Particular solutions in a convex quadrilateral

The vertices are A(0, 0), B(3, 0), C(4, 1) and D(0, 3), anticlockwise. Enclose the lowest eigenvalues of the continuum −∇² with hard walls.

Bounds are rounded outwards (lower ones down, upper ones up), and the relative error ε is rounded up.

In polar coordinates about a corner, with θ = 0 on the next side and continuous across the polygon, write [ν] = J_ν(1.76r) sin νθ. If ν is a multiple of 180°/angle, this vanishes on both adjacent sides. The sum u of the terms below solves −∇²u = 1.76²u exactly, and is fitted to be small on the walls. Every fit starts from an accurate finite-element estimate of the level.

corner | angle | terms | r, θ at (1.2, 1.2) | value there
A | 90° | 2.1[2] − 0.07[4] + 0.8[6] | 1.697, 45.0° | 1.011
B | 135° | 0.32[4/3] + 0.65[8/3] − 0.09[4] − 0.53[16/3] | 2.163, 101.3° | −0.267
C | 71.57° | 0.02[2.515] + 0.02[5.030] | 2.807, 22.5° | 0.009
D | 63.43° | 0.56[2.838] − 0.33[5.675] | 2.163, 33.7° | 0.247

side | u at its midpoint, corner by corner | proved bound on its size along the side
AB | 0.0014 + 0.0017 = 0.0031 | 0.012
BC | −0.014 + 0.020 = 0.006 | 0.025
CD | 0.0108 − 0.0072 = 0.0036 | 0.017
DA | −0.0010 + 0.0024 = 0.0014 | 0.013

On the disc of radius 1.05 about (1.2, 1.2), the angular mean of u is 1.000 J₀(1.76r), whose square integrates to 1.000²π×1.05²(J₀² + J₁²), with J₀ = 0.312 and J₁ = 0.582 at the rim. So ‖u‖ ≥ 1.22. Then ε = (wall maximum)√area/‖u‖ ≤ 0.025√7.5/1.22 ≤ 0.057, and Moler–Payne puts a level between 1.76²/(1 ± ε), in [2.93, 3.29]. It is λ₁, since finite elements prove λ₂ ≥ 5.78. Longer sums, with the wavenumber refitted, give:

terms | relative error ε | lower | upper | time
16 | 0.0027 | 3.095 | 3.113 | 0.1 s
24 | 0.00068 | 3.1021 | 3.1064 | 0.1 s
32 | 4.5×10⁻⁶ | 3.104269 | 3.104298 | 0.2 s
40 | 2.3×10⁻⁷ | 3.1042831 | 3.1042846 | 0.3 s

With one corner left out and all 32 terms placed at the others, ε is 0.0079 without B (ν = 4/3), 0.00099 without A (ν = 2), 9.0×10⁻⁵ without C (ν = 2.515) and 9.0×10⁻⁵ without D (ν = 2.838).

Higher levels are enclosed in the same way, and numbered by finite-element bounds on their neighbours.

level | the one before ≤ | the next ≥ | ε, 40 terms | enclosure
2 | 3.11 | 8.61 | 1.1×10⁻⁶ | 5.828087 to 5.828101
3 | 5.83 | 9.73 | 3.5×10⁻⁶ | 8.721346 to 8.721408
4 | 8.73 | 12.8 | 9.8×10⁻⁶ | 9.86062 to 9.86083